Sums of squares for a spin-½ chain of period two with XX, YY, ZX and ZZ terms

Each cell n ∈ ℤ has two spins ½, with Pauli matrices (Xₙ, Yₙ, Zₙ) and (X′ₙ, Y′ₙ, Z′ₙ), and

H = Σₙ [−X′ₙXₙ₊₁ + 2 Y′ₙYₙ₊₁ − 0.5 ZₙX′ₙ + ZₙZ′ₙ].

Bound the ground-state energy per cell, e, by writing H as a constant plus squares.

Bounds are rounded outwards (lower ones down, upper ones up), but values after ≈ are rounded to the nearest. Gaps come from the printed numbers.

Term by term, e ≥ −4.5. Anticommuting terms do better: (2Y′₁Y₂ − 0.5Z₁X′₁ + Z₁Z′₁)² = 5.25, which leaves −X′₁X₂, so e ≥ −√5.25 − 1 ≥ −3.292.

A square A†A has a nonnegative mean, and a Pauli string's lies in [−1, 1]. Write ≃ for equality once summed over translates.
A = 6 − 2X′₁X₂ + 4Y′₁Y₂ − Z₂X′₂ + 2Z₂Z′₂ has A†A = 61 − 24X′₁X₂ + 48Y′₁Y₂ + 16Z′₁Z₂ − 12Z₂X′₂ + 24Z₂Z′₂ ≃ 61 − 12Z₁X′₁ + 24Z₁Z′₁ − 24X′₁X₂ + 48Y′₁Y₂ + 16Z′₁Z₂.
The summand of H is then ≃ (1/24) A†A − 61/24 − (2/3) Z′₁Z₂, so e ≥ −61/24 − 2/3 = −77/24 ≈ −3.2083.

Matrix-product states of bond dimension χ give e ≤ −3.1083 (χ = 2) and −3.1092 (χ = 4 to 32). The best product state found has −2.0000, which puts the correlation energy at about 1.1092. Gaps to −3.1092 below are fractions of that.

A semidefinite program finds the best squares built from all strings, of limited length, in a window of sites (ordered 1, 1′, 2, …), with leftover terms of H bounded by their size:

most factors | most sites spanned | window | strings | e ≥ | gap | time
1 | 1 | 4 | 13 | −4.119 | 91% | 0.02 s
1 | 1 | 12 | 37 | −4.119 | 91% | 0.03 s
2 | 2 | 4 | 40 | −3.189 | 7.2% | 0.03 s
2 | 2 | 10 | 112 | −3.1113 | 0.19% | 0.2 s
2 | 3 | 6 | 100 | −3.123 | 1.2% | 0.2 s
3 | 3 | 4 | 112 | −3.189 | 7.2% | 0.09 s
3 | 3 | 6 | 208 | −3.123 | 1.2% | 0.8 s
2 | 3 | 10 | 184 | −3.1111 | 0.17% | 2 s
3 | 4 | 6 | 397 | −3.123 | 1.2% | 3 s

So −3.1111 ≤ e ≤ −3.1092. The lower bound comes from the row (2, 3, 10), by a separate certificate that is not printed. The row (2, 2, 10) falls from −3.1113 to −3.179 when the squares may not use Zₙ anywhere, −3.175 without Z′ₙ, −3.124 without X′ₙ, −3.1120 without Xₙ, −3.1120 without Y′ₙZₙ₊₁, −3.1120 without X′ₙYₙ₊₁, −3.1119 without Y′ₙXₙ₊₁ and −3.1116 without Z′ₙYₙ₊₁. Other strings, which it uses no more than these, were not tested.

uncertified mean | best row's optimum | trial state
X′ₙXₙ₊₁ | 0.964 | 0.966
Y′ₙYₙ₊₁ | −0.959 | −0.961
ZₙX′ₙ | 0.101 | 0.102
ZₙZ′ₙ | −0.178 | −0.170
Z′ₙZₙ₊₁ | 0.994 | 0.995